Free energy of the spin-½ XY ferromagnet on the honeycomb lattice with third neighbours at T = 3

The infinite honeycomb lattice with third neighbours has sites A and B in each cell (x,y). With a bare letter meaning cell 0, the bonds of type 1 are the translates of A–B, A–B(−1,0) and A–B(0,−1); those of type 2 are the translates of A–B(−1,−1), A–B(−1,1) and A–B(1,−1). Each site has Pauli matrices X, Y, Z, and H is the sum of −XᵢXⱼ − YᵢYⱼ over bonds of type 1 and −(1/2) XᵢXⱼ − (1/2) YᵢYⱼ over bonds of type 2. Bound f = −T ln tr e^(−H/T) per site.

Bounds are rounded outwards (lower ones down, upper ones up). Gaps and their scale Δ come from the printed numbers, and Δ is rounded up.

Cover the lattice with copies of a tile of N sites. The product of their Gibbs states gives Nf ≤ −T ln tr e^(−H_tile/T) + ⟨cut bonds⟩ (Gibbs–Bogoliubov). For a lower bound, put bonds related by H's symmetries in one class, and divide each coupling in the tile by the share of its class that the tiles keep. H is then the mean of that tiling's symmetric images, and as f is concave in H, Nf is at least the scaled tile's free energy.

The tile 1 = A, 2 = B has these levels, with Sᶻ = ΣZᵢ/2.
Sᶻ = 0: on ↑↓, ↓↑, [0, −2; −2, 0] gives −2, 2
Sᶻ = ±1: 0
The trace is e^(2/3) + 2 + e^(−2/3) ≈ 4.4612, and the cut bonds average zero, so f ≤ −2.2431. It lacks a class of bond, and so gives no lower bound.

The tile 1 = B, 2 = A(1,0), 3 = A(0,1), 4 = B(0,1), repeated by (1,0) and (0,2), has these levels.
Sᶻ = 0: on ↑↑↓↓, ↑↓↑↓, ↑↓↓↑, ↓↑↑↓, ↓↑↓↑, ↓↓↑↑, [0, 0, −1, −2, 0, 0; 0, 0, −2, −2, 0, 0; −1, −2, 0, 0, −2, −2; −2, −2, 0, 0, −2, −1; 0, 0, −2, −2, 0, 0; 0, 0, −2, −1, 0, 0] gives −5, −1, 0 (×2), 1, 5
Sᶻ = ±1: on ↑↑↑↓, ↑↑↓↑, ↑↓↑↑, ↓↑↑↑, [0, −2, −1, 0; −2, 0, 0, −2; −1, 0, 0, −2; 0, −2, −2, 0] gives (−3 − √17)/2, (3 − √17)/2, (−3 + √17)/2, (3 + √17)/2
Sᶻ = ±2: 0
The trace is e^(5/3) + 2e^(1.19) + e^(1/3) + 2e^(0.19) + 4 + … ≈ 22.832, so f ≤ −2.3461. Scaling 1–2, 1–3, 3–4 by 2 and 2–4 by 6 makes the trace e^(4.27) + 2e^(3.04) + e^(2/3) + 2e^(0.29) + 4 + … ≈ 124.03, so f ≥ −3.6154.

The tile 1 = B(−1,0), 2 = A, 3 = B, 4 = A(−1,1), 5 = B(−1,1), 6 = A(0,1), repeated by (3,0) and (1,1), has these levels.
Sᶻ = 0: −5 − 2√5, −1 − 2√2 (×2), −3 (×4), 1 − 2√2 (×2), −5 + 2√5, 5 − 2√5, −1 + 2√2 (×2), 3 (×4), 1 + 2√2 (×2), 5 + 2√5
Sᶻ = ±1: −2√17, −2√3 (×2), −2√2 (×2), 0 (×5), 2√2 (×2), 2√3 (×2), 2√17
Sᶻ = ±2: on ↑↑↑↑↑↓, ↑↑↑↑↓↑, ↑↑↑↓↑↑, ↑↑↓↑↑↑, ↑↓↑↑↑↑, ↓↑↑↑↑↑, [0, −2, 0, −2, 0, −1; −2, 0, −2, 0, −1, 0; 0, −2, 0, −1, 0, −2; −2, 0, −1, 0, −2, 0; 0, −1, 0, −2, 0, −2; −1, 0, −2, 0, −2, 0] gives −5, −1 (×2), 1 (×2), 5
Sᶻ = ±3: 0
The trace is e^(3.16) + 2e^(2.75) + 2e^(5/3) + 2e^(1.28) + 4e^(1.15) + … ≈ 138.986, so f ≤ −2.4671. Scaling 1–2, 2–3, 1–4, 4–5, 3–6, 5–6 by 3/2 and 3–4, 2–5, 1–6 by 3 makes the trace e^(5.61) + 2e^(4.90) + 2e^(3) + 4e^(2) + 8e^(1.73) + … ≈ 694.8, so f ≥ −3.2719.

These are the bounds from the tiles found to keep the most squared coupling, with times that leave out that search.
N | bonds kept | f ≥ | f ≤ | time
2 | 1 of 6 | – | −2.2431 | <0.01 s
4 | 4 of 12 | −3.6154 | −2.3461 | 0.01 s
6 | 9 of 18 | −3.2719 | −2.4671 | 0.02 s
10 | 17 of 30 | −3.1333 | −2.5087 | 0.2 s

Now order the sites by y, then x, then letter. Give each a shield, a few earlier sites, and let h be its bonds to earlier sites. By strong subadditivity, f is at least the mean over sites of ⟨h⟩ − T[S(site and shield) − S(shield)]. Each term alone is at least −T ln λmax(R), where R is e^(−h/T) traced over the site.
A has the earlier neighbours B(−1,0), B(1,−1), B(0,−1), B(−1,−1), and R spans 2.000 to 3.726. Its shield then grows by A(1,−1).
B has the earlier neighbours A, A(1,−1), and R has eigenvalues 2.058, 2.291 (×2), 2.524. Its shield then grows by B(−1,0), B(1,−1), B(2,−1).
So −(3/2) ln(3.726 × 2.524) gives f ≥ −3.37. The Markov entropy decomposition instead minimizes that mean over density matrices that agree wherever their images under H's symmetries overlap, with shields grown to k sites. Its gap to the best tiling's f ≤ −2.5087 is given relative to Δ = 0.788, the most that the best lower bound lets f lie below −T ln 2.
k | unknown averages | f ≥ | gap/Δ | time
2 | 59 | −3.0968 | 75% | 0.3 s
3 | 72 | −2.9428 | 55% | 0.2 s
4 | 102 | −2.9010 | 50% | 0.2 s
5 | 481 | −2.8671 | 45% | 2 s

These are some uncertified averages in the density matrices that attain those bounds, with a dash where none of them holds the sites.
average | k = 2 | k = 3 | k = 5
⟨XX⟩ on A, B | 0.420 | 0.423 | 0.402
⟨XX⟩ on A, B(−1,−1) | 0.393 | 0.365 | 0.336
⟨XX⟩ on B(−1,0), B(1,−1) | 0.546 | 0.471 | 0.315
⟨XX⟩ on B(−1,0), B(0,−1) | 0.549 | 0.375 | 0.314
⟨XX⟩ on B(1,−1), B(−1,−1) | 0.568 | 0.540 | 0.596
⟨XX⟩ on A(1,−1), B(−1,0) | – | 0.575 | 0.419

With translations as the only lattice symmetry, k = 4 gives −2.9769. For comparison, the high-temperature series −T ln 2 − (15/8)T⁻¹ − (107/64)T⁻³ is no bound. It is set beside the bounds on f here.
T | k = 4 ≥ | tiles ≤ | series
12 | −8.490 | −8.422 | −8.475
6 | −4.523 | −4.369 | −4.479
3 | −2.901 | −2.508 | −2.766
3/2 | −2.590 | −1.854 | −2.785
3/4 | −2.616 | −1.710 | −6.983